Which solvable potential comes closest to a harmonic trap with a Gaussian dimple?

In the continuum in three dimensions, H = −½∇² + V(r) (ħ = 1, unit mass), with V(r) = r²/2 − 20e^(−0.5r²). With n radial nodes, bound the levels (n = 0, ℓ = 3), (n = 0, ℓ = 4), (n = 3, ℓ = 0) and (n = 0, ℓ = 6) by pointwise comparison with solvable potentials. Errors, in brackets, are relative to the kinetic energy.

Bounds are rounded outwards (lower ones down, upper ones up). Errors and the gap come from the printed numbers.

Let U be V plus the centrifugal term. If U − W ≥ c everywhere, min–max puts each level above c plus W's level, and U − W ≤ c puts it below. Each c is proved in interval arithmetic, for rounded parameters. Only some of the forms tried are listed. On each side the last is the best, leaving aside any that barely improves on a simpler one. Errors are measured from the middle of the node count's interval.

For n = 0, ℓ = 3, U = r²/2 − 20e^(−0.5r²) + 6/r², and a validated node count gives −2.5537 < E < −2.5536, with a kinetic energy near 6.99.
- The Coulomb form, W = ½[s(s − 1)/r² − b/r], has the level ½[−b²/(2n + 2s)²]. With s = 4 and b = 30.2: W = 6/r² − 15.1/r and U − W ≥ 3.401, tightest at r ≈ 1.1. Adding ½[−(30.2/8)²] ≈ −7.125 gives E ≥ −3.73 (17%).
- The Pöschl–Teller form, W = ½[α²s(s − 1)/sinh²(αr) − α²b(b + 1) sech²(αr)], has the level ½[−α²(b − s − 2n)²] if b > s + 2n. With α = 0.66, s = 4 and b = 10.4: W = 2.6136/sinh²(0.66r) − 25.822368 sech²(0.66r) and U − W ≥ 6.3208, tightest at r ≈ 2.3. Adding ½[−(0.66·6.4)²] ≈ −8.9211 gives E ≥ −2.601 (0.68%).
- From below, the search found no gain from moving s away from 4 in the Coulomb form.
- The oscillator form, W = ½[s(s − 1)/r² + b²r²], has the level ½[b(4n + 2s + 1)]. With s = 4 and b = 3.34: W = 6/r² + 5.5778r² and U − W ≤ −17.038, tightest at r ≈ 1.2. Adding ½[3.34·9] ≈ 15.030 gives E ≤ −2.00 (7.9%).
- The trigonometric Rosen–Morse form, W = ½[s(s − 1)α²/sin²(αr) − bα cot(αr)], has the level ½[−b²/(2n + 2s)² + α²(n + s)²] inside a wall at π/α. With α = 0.69, s = 5.68 and b = 46.7: W = 6.32794032/sin²(0.69r) − 16.1115 cot(0.69r) and U − W ≤ −1.678, tightest at r ≈ 0.81 and 1.4. Adding ½[3.9192² − (46.7/11.36)²] ≈ −0.770 gives E ≤ −2.44 (1.6%).
- From above, the search found no gain from moving s away from 4 in the oscillator form.
The gap is 2.3%. This is how far the two best curves lie from U:
r | 0.61 | 0.85 | 1.1 | 1.5 | 1.9
probability inside r | 2% | 15% | 44% | 86% | 98%
Pöschl–Teller, below | 0.155 | 0.063 | 0.026 | 0.046 | 0.040
trigonometric Rosen–Morse, above | 0.530 | 0.005 | 0.055 | 0.016 | 0.637

For n = 0, ℓ = 4, U = r²/2 − 20e^(−0.5r²) + 10/r², and a validated node count gives 0.5035 < E < 0.5036, with a kinetic energy near 7.61.
- Coulomb, with s = 5 and b = 40.1: W = 10/r² − 20.05/r and U − W ≥ 7.664, tightest at r ≈ 1.3. Adding ½[−(40.1/10)²] ≈ −8.040 gives E ≥ −0.38 (12%).
- Pöschl–Teller, with α = 0.66, s = 4.98 and b = 10.3: W = 4.31688312/sinh²(0.66r) − 25.349742 sech²(0.66r) and U − W ≥ 6.6311, tightest at r ≈ 2.4. Adding ½[−(0.66·5.32)²] ≈ −6.1643 gives E ≥ 0.466 (0.49%).
- Oscillator, with s = 5 and b = 3.02: W = 10/r² + 4.5602r² and U − W ≤ −15.439, tightest at r ≈ 1.3. Adding ½[3.02·11] ≈ 16.610 gives E ≤ 1.18 (8.9%).
- Trigonometric Rosen–Morse, with α = 0.35, s = 7.46 and b = 79.4: W = 2.9517355/sin²(0.35r) − 13.895 cot(0.35r) and U − W ≤ 11.3315, tightest at r ≈ 0.98 and 1.6. Adding ½[2.611² − (79.4/14.92)²] ≈ −10.7517 gives E ≤ 0.580 (1.0%).

For n = 3, ℓ = 0, U = r²/2 − 20e^(−0.5r²), and a validated node count gives 3.264 < E < 3.265, with a kinetic energy near 6.04.
- Pöschl–Teller, with α = 0.65, s = 1 and b = 10.7: W = −26.4463875 sech²(0.65r) and U − W ≥ 6.041, tightest at r ≈ 2.4. Adding ½[−(0.65·3.7)²] ≈ −2.892 gives E ≥ 3.14 (2.1%).
- Oscillator, with s = 1 and b = 2.03: W = 2.06045r² and U − W ≤ −8.918, tightest at r ≈ 1.9. Adding ½[2.03·15] ≈ 15.225 gives E ≤ 6.31 (50%).
- Trigonometric Rosen–Morse, with α = 0.52, s = 3.06 and b = 34.2: W = 0.85224672/sin²(0.52r) − 8.892 cot(0.52r) and U − W ≤ 3.797, tightest at r ≈ 0.39 and 2.5. Adding ½[3.1512² − (34.2/12.12)²] ≈ 0.984 gives E ≤ 4.79 (25%).

For n = 0, ℓ = 6, U = r²/2 − 20e^(−0.5r²) + 21/r², and a validated node count gives 5.4801 < E < 5.4802, with a kinetic energy near 7.38.
- Coulomb, with s = 7 and b = 56.6: W = 21/r² − 28.3/r and U − W ≥ 13.376, tightest at r ≈ 1.7. Adding ½[−(56.6/14)²] ≈ −8.172 gives E ≥ 5.20 (3.8%).
- Pöschl–Teller, with α = 0.69, s = 6.99 and b = 9.68: W = 9.967177305/sinh²(0.69r) − 24.61018032 sech²(0.69r) and U − W ≥ 7.1696, tightest at r ≈ 1.4 and 2.3. Adding ½[−(0.69·2.69)²] ≈ −1.7226 gives E ≥ 5.447 (0.45%).
- Oscillator, with s = 7 and b = 2.03: W = 21/r² + 2.06045r² and U − W ≤ −8.918, tightest at r ≈ 1.9. Adding ½[2.03·15] ≈ 15.225 gives E ≤ 6.31 (11%).
- Trigonometric Rosen–Morse, with α = 0.32, s = 8.64 and b = 73.6: W = 3.37969152/sin²(0.32r) − 11.776 cot(0.32r) and U − W ≤ 10.896, tightest at r ≈ 0.82 and 1.9. Adding ½[2.7648² − (73.6/17.28)²] ≈ −5.249 gives E ≤ 5.65 (2.3%).

By these comparisons, the step from (n = 0, ℓ = 4) up to (n = 3, ℓ = 0) is between 2.5 and 4.4, which proves their order.